Which solvable potential comes closest to a sum of inverse powers?

In the continuum in three dimensions, H = −∇² + V(r) (ħ = 1, mass ½), with V(r) = −4/√r + 6/r. With n radial nodes, bound the levels (n = 0, ℓ = 0), (n = 0, ℓ = 1), (n = 1, ℓ = 0) and (n = 2, ℓ = 0) by pointwise comparison with solvable potentials. Errors, in brackets, are relative to the binding energy.

Bounds are rounded outwards (lower ones down, upper ones up). Errors and the gap come from the printed numbers.

Let U be V plus the centrifugal term. If U − W ≥ c everywhere, min–max puts each level above c plus W's level, and U − W ≤ c puts it below. Each c is proved in interval arithmetic, for rounded parameters. Only some of the forms tried are listed. On each side the last is the best, leaving aside any that barely improves on a simpler one. Errors are measured from the middle of the node count's interval.

For n = 0, ℓ = 0, U = −4/√r + 6/r, and a validated node count gives −0.62355 < E < −0.62354.
- The Coulomb form, W = s(s − 1)/r² − b/r, has the level −b²/(2n + 2s)². With s = 1 and b = 0.208: W = −0.208/r and U − W ≥ −0.6444, tightest at r ≈ 9.6. Adding −(0.208/2)² ≈ −0.0108 gives E ≥ −0.656 (5.2%).
- The Morse form, W = α²b²(e^(−2α(r − s)) − 2e^(−α(r − s))), has the level −α²(b − n − ½)² if b > n + ½, on the whole line, which only lowers it. With α = 0.15, s = 9.06 and b = 2.11: W = 0.10017225[e^(−0.3(r − 9.06)) − 2e^(−0.15(r − 9.06))] and U − W ≥ −0.56775, tightest at r ≈ 6.8 and 14. Adding −(0.15·1.61)² ≈ −0.05832 gives E ≥ −0.6261 (0.41%).
- From below, the search found no gain from moving s away from 1 in the Coulomb form.
- Kratzer, with s = 9.38 and b = 14.4: W = 78.6044/r² − 14.4/r and U − W ≤ 0.0001, tightest at r ≈ 12. Adding −(14.4/18.76)² ≈ −0.5892 gives E ≤ −0.589 (5.5%).
- The trigonometric Rosen–Morse form, W = s(s − 1)α²/sin²(αr) − bα cot(αr), has the level −b²/(2n + 2s)² + α²(n + s)² inside a wall at π/α. With α = 0.073, s = 3.69 and b = 1.9: W = 0.0528961869/sin²(0.073r) − 0.1387 cot(0.073r) and U − W ≤ −0.62826, tightest at r ≈ 7.6 and 15. Adding 0.26937² − (1.9/7.38)² ≈ 0.00628 gives E ≤ −0.6219 (0.26%).
The gap is 0.67%. This is how far the two best curves lie from U:
r | 5.3 | 8.1 | 12 | 16 | 21
probability inside r | 2% | 15% | 54% | 86% | 98%
Morse, below | 0.00500 | 0.00080 | 0.00048 | 0.00100 | 0.01122
trigonometric Rosen–Morse, above | 0.00827 | 0.00011 | 0.00048 | 0.00014 | 0.00662

For n = 0, ℓ = 1, U = −4/√r + 6/r + 2/r², and a validated node count gives −0.60587 < E < −0.60586.
- Coulomb, with s = 2 and b = 0.712: W = 2/r² − 0.712/r and U − W ≥ −0.596, tightest at r ≈ 11. Adding −(0.712/4)² ≈ −0.0317 gives E ≥ −0.628 (3.7%).
- Morse, with α = 0.13, s = 10.3 and b = 2.48: W = 0.10394176[e^(−0.26(r − 10.3)) − 2e^(−0.13(r − 10.3))] and U − W ≥ −0.54174, tightest at r ≈ 8.3 and 16. Adding −(0.13·1.98)² ≈ −0.06625 gives E ≥ −0.6080 (0.35%).
- Kratzer, with s = 10.2 and b = 15.5: W = 93.84/r² − 15.5/r and U − W ≤ 0.0012, tightest at r ≈ 13. Adding −(15.5/20.4)² ≈ −0.5773 gives E ≤ −0.576 (4.9%).
- Trigonometric Rosen–Morse, with α = 0.063, s = 4.21 and b = 2.29: W = 0.0536374629/sin²(0.063r) − 0.14427 cot(0.063r) and U − W ≤ −0.60112, tightest at r ≈ 17. Adding 0.26523² − (2.29/8.42)² ≈ −0.00362 gives E ≤ −0.6047 (0.19%).

For n = 1, ℓ = 0, U = −4/√r + 6/r, and a validated node count gives −0.56010 < E < −0.56009.
- Coulomb, with s = 1 and b = 0.706: W = −0.706/r and U − W ≥ −0.5965, tightest at r ≈ 11. Adding −(0.706/4)² ≈ −0.0312 gives E ≥ −0.628 (12%).
- Morse, with α = 0.12, s = 9.45 and b = 3.27: W = 0.15397776[e^(−0.24(r − 9.45)) − 2e^(−0.12(r − 9.45))] and U − W ≥ −0.51986, tightest at r ≈ 6.3 and 20. Adding −(0.12·1.77)² ≈ −0.04511 gives E ≥ −0.5650 (0.88%).
- The pseudoharmonic form, W = s(s − 1)/r² + b²r², has the level b(4n + 2s + 1). With s = 2.45 and b = 0.0156: W = 3.5525/r² + 0.00024336r² and U − W ≤ −0.6992, tightest at r ≈ 2.5 and 18. Adding 0.0156·9.9 ≈ 0.1544 gives E ≤ −0.544 (2.9%).
- Trigonometric Rosen–Morse, with α = 0.057, s = 3.89 and b = 2.37: W = 0.0365255829/sin²(0.057r) − 0.13509 cot(0.057r) and U − W ≤ −0.57623, tightest at r ≈ 7.0 and 22. Adding 0.27873² − (2.37/9.78)² ≈ 0.01897 gives E ≤ −0.5572 (0.52%).

For n = 2, ℓ = 0, U = −4/√r + 6/r, and a validated node count gives −0.51232 < E < −0.51231.
- Coulomb, with s = 1 and b = 1.33: W = −1.33/r and U − W ≥ −0.5458, tightest at r ≈ 13. Adding −(1.33/6)² ≈ −0.0491 gives E ≥ −0.595 (16%).
- Morse, with α = 0.098, s = 9.97 and b = 4.55: W = 0.19882681[e^(−0.196(r − 9.97)) − 2e^(−0.098(r − 9.97))] and U − W ≥ −0.47972, tightest at r ≈ 6.4 and 27. Adding −(0.098·2.05)² ≈ −0.04036 gives E ≥ −0.5201 (1.5%).
- Pseudoharmonic, with s = 2.39 and b = 0.0121: W = 3.3221/r² + 0.00014641r² and U − W ≤ −0.6565, tightest at r ≈ 2.2 and 24. Adding 0.0121·13.78 ≈ 0.1667 gives E ≤ −0.489 (4.6%).
- Trigonometric Rosen–Morse, with α = 0.045, s = 4.19 and b = 2.95: W = 0.0270663525/sin²(0.045r) − 0.13275 cot(0.045r) and U − W ≤ −0.52881, tightest at r ≈ 7.3 and 29. Adding 0.27855² − (2.95/12.38)² ≈ 0.02081 gives E ≤ −0.5080 (0.84%).

By these comparisons, the step from (n = 0, ℓ = 1) up to (n = 1, ℓ = 0) is between 0.039 and 0.051, which proves their order.